Cutting a C₂₀H₁₄ hydrocarbon with four hexagons into fragments: lower bounds in the Hubbard model

The molecule is C₂₀H₁₄, with the SMILES C=CC1=CC(=C)C2=C3C1=CC1=CC=CC=C1C3=CC=C2. Its 20 carbons, numbered in that order, have one π orbital each, and the 23 bonds are 1–2–3–4–5–6, 7–8–…–20, 3–9, 5–7, 7–20, 8–17 and 11–16. The Hamiltonian is H = −t Σ hᵢⱼ + U Σ nᵢ↑nᵢ↓, where hᵢⱼ = Σσ (c†ᵢσ cⱼσ + h.c.) hops along a bond. Here t = 1 and U = 2, so energies are in units of t.

We bound E₀, the lowest energy of this finite lattice model with 20 π electrons, using interacting pieces of at most six atoms.

Bounds are rounded outwards (lower ones down, upper ones up), unless marked “about”. Gaps and percentages come from the printed numbers.

From above, the best determinant found, which breaks spin symmetry with |n↑ − n↓| up to 0.62, gives −17.383 and a matrix-product state of bond dimension 300 gives E₀ ≤ −18.689, with a hopping energy of −25.9. For a lower bound, put xᵢ = nᵢ − 1 and qᵢ = xᵢ²/2. Since Σxᵢ = 0, the on-site terms equal 2Σqᵢ. If H is cut into pieces, E₀ is at least the sum of their lowest eigenvalues, each taken over all electron numbers N and spins S (Anderson's bound).

Start with the bonds. Each term is shared equally among those of the 23 pieces that contain it. Like pieces share a row.

piece | how many | N, S | energy ≥
−h₁₂ + 2q₁ + q₂ | 1 | 2, 0 | −1.3861
−h₂₃ + q₂ + (2/3)q₃ | 9 | 2, 0 | −1.6263
−h₃₉ + (2/3)(q₃ + q₉) | 7 | 2, 0 | −1.6943
−h₅₆ + (2/3)q₅ + 2q₆ | 1 | 2, 0 | −1.4416
−h₁₂,₁₃ + q₁₂ + q₁₃ | 5 | 2, 0 | −1.5616

So E₀ ≥ −1.3861 − 9×1.6263 − 7×1.6943 − 1.4416 − 5×1.5616 = −37.1325. The pieces' ground states disagree: ⟨q₅⟩ is 0.171 in {5, 6} but 0.209 in {5, 7} (the trial state has 0.187). Moving a little of a term to the piece where it contributes the higher energy raises the sum.

The next table tunes the shares, then adds a free-electron piece that spans the whole graph (its minimum is −Σ|one-electron levels|), and then lets overlapping pieces trade terms Sᵢ·Sⱼ, xᵢxⱼ and longer hops that cancel in the sum. A piece that lies inside a larger one is dropped. A linking piece is a bond that those rings miss, with its neighbours if that makes at most six.

pieces | how many | atoms in each | equal | tuned | free piece | trades | gap/hopping energy | seconds
bonds | 23 | 2 | −37.14 | −37.08 | −24.76 | −24.76 | 23% | 1.6
stars (an atom and its neighbours) | 18 | 3–4 | −22.84 | −21.04 | −20.94 | −20.88 | 8.5% | 2.2
connected triples | 34 | 3 | −25.59 | −24.17 | −22.05 | −21.97 | 13% | 4.9
hexagons with linking pieces | 6 | 4–6 | −22.23 | −21.85 | −20.77 | −20.59 | 7.3% | 8.8
connected sets of four | 59 | 4 | −25.96 | −20.87 | −20.78 | −20.21 | 5.9% | 61
bonds with all their neighbours | 21 | 4–6 | −23.04 | −20.59 | −20.51 | −19.55 | 3.3% | 51

For the bonds with all their neighbours, the three steps remove 56%, 2% and 22% of the equal shares' gap. The connected sets of four end above the hexagons with linking pieces, although the latter have up to six atoms. Without the free piece, the tuned bonds do worse than simply dropping U, which gives about −27.30.

Here is a whole certificate on the hexagons with linking pieces, with the shares from the column “free piece” rounded. A piece's slack is its mean in the trial state less its bound.

piece | copies | N, S | energy ≥ | slack
−h₁₂ − 0.9h₂₃ − 0.5h₃₄ − 0.4h₃₉ + 2(q₁ + q₂) + 1.8q₃ + 0.8q₄ − 0.1q₉ | 1 | 5, 1/2 | −2.436 | 0.139
−0.3h₃₄ − 0.2(h₃₉ + h₄₅) − 0.1h₈₉ + 0.2q₃ + 1.1q₄ − 0.1q₅ + 0.4q₈ + 0.7q₉ | 1 | 5, 1/2 | −0.662 | 0.236
−0.7h₄₅ − 0.9h₅₆ − 0.6h₅₇ + 0.1q₄ + 2.1q₅ + 2q₆ | 1 | 4, 1 | −1.834 | 0.146
−0.3h₇₈ − 0.7h₇,₂₀ − 0.2h₈,₁₇ − 0.5h₁₇,₁₈ − 0.9(h₁₈,₁₉ + h₁₉,₂₀) + 2(q₇ + q₁₈ + q₁₉ + q₂₀) + 0.9q₈ + 1.6q₁₇ | 1 | 6, 0 | −2.637 | 0.389
−0.3h₈₉ − 0.1(h₈,₁₇ + h₁₆,₁₇) − 0.5h₉,₁₀ − 0.4h₁₀,₁₁ − 0.2h₁₁,₁₆ + 0.7q₈ + 1.4q₉ + 2q₁₀ + 0.9q₁₁ + 0.5q₁₆ + 0.4q₁₇ | 1 | 6, 0 | −1.044 | 0.425
−0.6h₁₁,₁₂ − 0.2h₁₁,₁₆ − (h₁₂,₁₃ + h₁₃,₁₄) − 0.9h₁₄,₁₅ − 0.5h₁₅,₁₆ + 1.1q₁₁ + 2(q₁₂ + q₁₃ + q₁₄ + q₁₅) + 1.5q₁₆ | 1 | 6, 0 | −3.457 | 0.276
−0.1(h₂₃ + h₄₅ + h₅₆ + h₁₄,₁₅ + h₁₈,₁₉ + h₁₉,₂₀) − 0.2h₃₄ − 0.4(h₃₉ + h₅₇ + h₁₁,₁₂) − 0.7(h₇₈ + h₈,₁₇) − 0.3h₇,₂₀ − 0.6(h₈₉ + h₁₀,₁₁ + h₁₁,₁₆) − 0.5(h₉,₁₀ + h₁₅,₁₆ + h₁₇,₁₈) − 0.9h₁₆,₁₇ | 1 | free | −8.786 | 0.554

So E₀ ≥ −2.436 − 0.662 − 1.834 − 2.637 − 1.044 − 3.457 − 8.786 = −20.856. The slacks add up to 2.165, which is this certificate's gap up to rounding, and 26% of that lies in the free piece. The best entry in the table of all the cuts gives −19.55 ≤ E₀ ≤ −18.689.